Ground state of 9 logarithmic charges on the interval (0, 1) beside 2 fixed charges

9 classical unit charges move on the interval (0, 1), with the pair energy −ln|x − x′|. Each also has the energy U(x) = −3 ln|x| − 3 ln|x − 1|, from a charge 3 fixed at 0 and a charge 3 fixed at 1. Find the lowest energy E₀, and how close small clusters come to it from below.

Bounds are rounded outwards (lower ones down, upper ones up). Gaps come from the printed bounds.

With the order fixed, every term is convex, so the energy lies above its tangent plane and a stationary point is that sector's minimum. Following Stieltjes, let y = Π(x − x_i). The force on x_i from the other mobile charges is y″/(2y′), and must equal U′ = −3/x − 3/(x − 1). So (x² − x)y″ + (12x − 6)y′ vanishes at all 9 zeros of y, and is a multiple of y. The leading power fixes the factor as 180.

The operator acts as x ↦ 12x − 6, x² ↦ 26x² − 14x, x³ ↦ 42x³ − 24x², x⁴ ↦ 60x⁴ − 36x³, x⁵ ↦ 80x⁵ − 50x⁴, x⁶ ↦ 102x⁶ − 66x⁵, x⁷ ↦ 126x⁷ − 84x⁶, x⁸ ↦ 152x⁸ − 104x⁷, x⁹ ↦ 180x⁹ − 126x⁸. Matching powers from the top, each coefficient is the one before times −9/2, −52/27, −14/13, −33/50, −5/12, −6/23, −12/77, −1/12, −1/30, so y is proportional to the shifted Jacobi polynomial 3450x⁹ − 15525x⁸ + 29900x⁷ − 32200x⁶ + 21252x⁵ − 8855x⁴ + 2310x³ − 360x² + 30x − 1, with zeros at 0.092, 0.177, 0.276, 0.386, 0.5, 0.614, 0.724, 0.823, 0.908.

The energy needs only symmetric functions. The discriminant Π(x_i − x_j)² is 2⁻⁸·3⁻¹⁵·5⁻²¹·23⁻¹¹, while |y(0)| = 2⁻¹·3⁻¹·5⁻²·23⁻¹ and |y(1)| = 2⁻¹·3⁻¹·5⁻²·23⁻¹. So
E₀ = 10 ln 2 + 13.5 ln 3 + 22.5 ln 5 + 11.5 ln 23,
which lies between 94.033274 and 94.033275.

Cluster bounds, for comparison. Averaging over all subsets of m charges, E is 72/(m(m − 1)) times the mean energy of a subset in the weaker field tU, with t = (m − 1)/8. The same equation gives a subset's minimum, here for some of the m. The last column is the gap per pair, relative to the unit coupling.
m | t | polynomial | best positions | minimum | factor | lower bound | gap
2 | 1/8 | 20x² − 20x + 3 | 0.184, 0.816 | 1.88099 | 36 | 67.715 | 73%
3 | 1/4 | 16x³ − 24x² + 10x − 1 | 0.146, 0.5, 0.854 | 6.58490 | 12 | 79.018 | 42%
4 | 3/8 | 1520x⁴ − 3040x³ + 2040x² − 520x + 39 | 0.127, 0.362, 0.638, 0.873 | 14.06554 | 6 | 84.393 | 27%
6 | 5/8 | 102080x⁶ − 306240x⁵ + 359600x⁴ − 208800x³ + 62100x² − 8740x + 437 | 0.107, 0.245, 0.412, 0.588, 0.755, 0.893 | 37.48858 | 12/5 | 89.972 | 11%
8 | 7/8 | … | 0.096, 0.194, 0.309, 0.435, 0.565, 0.691, 0.806, 0.904 | 72.31562 | 9/7 | 92.977 | 2.9%